4 particles with the logarithmic repulsion −ln r in a periodic 2D cell

4 identical classical particles lie in a periodic cell of area 4, which is a square. They and their images interact by v(r) = −ln r, in a uniform neutralizing background. Enclose e₀, the least value of the energy per particle e.

Bounds, including those on the frustration, are rounded outwards (lower ones down, upper ones up). Gaps come from the printed bounds.

The edges are 2, 2, and the wave exp(2πik·x) with indices (n₁ n₂) has k² = q/4, where q = n₁² + n₂². Take Ewald's split v = s + w with s = ½E₁(πr²), and let a hat denote the Fourier transform. Then e = b + ½ Σ s(r) + ½ Σ m ŵ(k). The first sum is over a particle's partners and images, averaged over particles, and the second over k ≠ 0, with m = |Σ exp(2πik·x)|²/16. The constant is b = [−ŝ(0) − w(0)]/2 = −0.680486388. Both sums are nonnegative, so e₀ ≥ −0.6805.

A Bravais lattice fits if its reciprocal basis has integer indices with determinant ±4. The best found are:
basis | q | first three r (partners) | ½ Σ s | ½ Σ m ŵ | e, at most
(2 0) (1 2) | 4, 5 | 1 (2), 1.118 (4), 1.803 (4) | 0.00958613 | 0.01189889 | −0.65900136
(2 0) (0 2) | 4, 4 | 1 (4), 1.414 (4), 2 (4) | 0.01117 | 0.01405 | −0.65526
(1 1) (2 −2) | 2, 8 | 0.707 (2), 1.414 (4), 1.581 (4) | 0.0453 | 0.0665 | −0.5686
(1 0) (0 4) | 1, 16 | 0.5 (2), 1 (2), 1.5 (2) | 0.165 | 0.297 | −0.218
None of 304 numerical descents beats the first.

Following Delsarte and Yudin, move a function g(x) = Σ g_k cos(2πk·x)/4 from the first sum to the second. Both stay nonnegative if g lies below s summed over images and g_k ≥ −ŵ(k), and the bound rises by [g₀ − g(0)]/2. Linear programs find g, and Taylor bounds on boxes prove the inequality. Gaps are relative to the 0.0215 between b and the upper bound. Unused waves have g_k = 0, so their ½ Σ m ŵ is dropped, which is listed for the best trial on the same scale. The relaxed (dual) optimum can give an unused wave an impossible m ≤ −0.002, and the first with k² < 5.5 is named.
q up to | waves | lower bound | gap | dropped | violated | seconds
1 | 4 | −0.6716 | 59% | 55% | m(2 2) = −0.31 | 0.07
2 | 8 | −0.6716 | 59% | 55% | m(2 2) = −0.33 | 0.2
4 | 12 | −0.66694 | 37% | 23% | m(2 2) = −0.33 | 0.08
8 | 24 | −0.659103 | 0.47% | under 0.1% | m(3 0) = −0.50 | 0.2 (second of two passes)
13 | 44 | −0.65900167 | 0.0014% | under 0.1% | – | 0.06 (second of two passes)
So −0.65900167 ≤ e₀ ≤ −0.65900136. The smallest gaps also reflect the solver's tolerance, which tightens from row to row.

The waves of the best certificate, with m averaged over those related by symmetry (uncertified; 0 means zero within the solvers' tolerance):
indices | number | q | k | ŵ | ŵ + g_k | m, relaxed | m, trial
(1 0) | 4 | 1 | 0.500 | 0.290 | 0.180 | 0 | 0
(1 1) | 4 | 2 | 0.707 | 0.0662 | 0.00044 | 0 | 0
(2 0) | 4 | 4 | 1.000 | 0.00688 | 0 | 0.50 | 0.50
(2 1) | 8 | 5 | 1.118 | 0.00251 | 0 | 0.50 | 0.50
(2 2) | 4 | 8 | 1.414 | 0.000149 | 4.7×10⁻⁶ | 0 | 0
(3 0) | 4 | 9 | 1.500 | 6.02×10⁻⁵ | 0.0021 | 0 | 0
(3 1) | 8 | 10 | 1.581 | 2.47×10⁻⁵ | 7.5×10⁻⁵ | 0 | 0
(3 2) | 8 | 13 | 1.803 | 1.80×10⁻⁶ | 0 | 0.50 | 0.50

The infinite triangular crystal has e = −0.66055871. This cell provably frustrates it, by between 0.00155 and 0.00156 per particle.